A moment hierarchy for spins 1 on a ring of 6 linked tetrahedra

All 24 sites have spin s = 1. H = Σ J Sᵢ·Sⱼ over 42 bonds:
J = 2 on 1–24, 4–5, 8–9, 12–13, 16–17, 20–21
J = 1 on 1–2, 1–3, 1–4, 2–3, 2–4, 3–4, 5–6, 5–7, 5–8, 6–7, 6–8, 7–8, 9–10, 9–11, 9–12, 10–11, 10–12, 11–12, 13–14, 13–15, 13–16, 14–15, 14–16, 15–16, 17–18, 17–19, 17–20, 18–19, 18–20, 19–20, 21–22, 21–23, 21–24, 22–23, 22–24, 23–24
It has 2.8×10¹¹ states and 768 site symmetries. Enclose its ground-state energy E₀.

Bounds are rounded outwards (lower ones down, upper ones up). Gaps and percentages come from the printed bounds.

Luttinger–Tisza. As a matrix, J + diag(μ) ⪰ 0 for μ = 3 on {1,4,5,8,9,12,13,16,17,20,21,24} and 1 on {2,3,6,7,10,11,14,15,18,19,22,23}. Then H + ½Σ μSᵢ² is a sum of squares, and E₀ ≥ −½Σ μ s(s+1) = −½(12×3×2 + 12×1×2) ≥ −48.000. With s² instead, unentangled states have ⟨H⟩ ≥ −24.000.

Or split H into solvable pieces and their symmetry images, and add up the minima. S(A) sums the spins on the sites A:
  0.5 S(1,2,3,4)² ≥ 0 [6 images]
  2 S₁·S₂₄ ≥ −2×1×(1 + 1) = −4; likewise S₄·S₅, S₈·S₉, S₁₂·S₁₃, S₁₆·S₁₇ and S₂₀·S₂₁
Subtract the squares' s(s+1) terms, 12×2 = 24. So E₀ ≥ −6×4 − 24 = −48.

Singlets on 1–24, 2–3, 4–5, 6–7, 8–9, 10–11, 12–13, 14–15, 16–17, 18–19, 20–21, 22–23 give E₀ ≤ −6×4 − 6×2 = −36.

Matrix-product states of spin 0 keeping 10, 30, 100 and 141 multiplets (4 s) certify E₀ ≤ −38.320, −38.366, −38.367 and −38.367. From below, minimize ⟨H⟩ over moments that obey ⟨O†O⟩ ≥ 0 for O in a growing span of operators, and two commutator conditions that any ground state meets. Quadratics are Sᵢ·Sⱼ, Sᵢ×Sⱼ and the symmetric traceless tensors SᵢᵃSⱼᵇ (also with i = j). Gaps are relative to the best trial energy, −38.367:
  the identity and the 24 spins, which is Luttinger–Tisza with the best μ (19 moments, <0.1 s): E₀ ≥ −48.000, gap 25%
  + quadratics on the 42 bonds (191 moments, 0.2 s): E₀ ≥ −39.238, gap 2.3%
  + quadratics on 78 pairs within distance 2 (422 moments, 0.4 s): E₀ ≥ −38.881, gap 1.3%
  + quadratics on all 276 pairs (1238 moments, 6 s): E₀ ≥ −38.739, gap 0.97%
  + ⟨[H, Sᵢ·Sⱼ×Sₖ]⟩ = 0 (1238 moments, 5 s): E₀ ≥ −38.721, gap 0.92%
  + ⟨[O†, [H, O]]⟩ ≥ 0 (1238 moments, 12 s): E₀ ≥ −38.618, gap 0.65%
  + Sᵢ(Sⱼ·Sₖ) and Sᵢ·Sⱼ×Sₖ on connected sites (2444 moments, 21 s): E₀ ≥ −38.425, gap 0.15%
So −1.6011 ≤ E₀/24 ≤ −1.5986. Entanglement gains at least −24 + 38.367 = 14.367, and the enclosure's width, 0.058, is 0.40% of that.

The quadratics gain 9.261 in reaching −38.739. That bound falls to −38.923 (2% of the gain lost) without Sᵢ·Sⱼ, falls to −43.391 (50% of the gain lost) without Sᵢ×Sⱼ and falls to −38.778 (under 1% of the gain lost) without the tensors.

Uncertified mean ⟨Sᵢ·Sⱼ⟩ in the last relaxation (trial state in brackets), for 144 of the 276 pairs:
  distance 1: −0.013 (0.000) on 24 pairs like 1–2, −0.879 (−0.888) on 6 pairs like 1–4, −1.748 (−1.753) on 6 pairs like 1–24, −1.976 (−2.000) on 6 pairs like 2–3
  distance 2: 0.650 (0.668) on 12 pairs like 1–5, 0.008 (0.000) on 24 pairs like 1–22
  distance 3: −0.002 (0.000) on 24 pairs like 1–6
  distance 4: 0.401 (0.429) on 12 pairs like 1–9
  distance 5: −0.001 (0.000) on 24 pairs like 1–10
  distance 6: 0.345 (0.375) on 6 pairs like 1–13
The pieces' gap of 25% arises as the trial state's unrounded correlations give 0.5 S(1,2,3,4)² ≈ 1.1 against 0 and 2 S₁·S₂₄ ≈ −3.51 against −4.

With ⟨H⟩ at most the trial energy, quadratics and commutators certify that in any ground state ⟨Sᵢ·Sⱼ⟩, averaged over the 24 pairs like 1–2, is in [−0.527, 0.001], which leaves its sign open. Likewise S(S+1) ≤ 3.1, so the total spin is at most 1.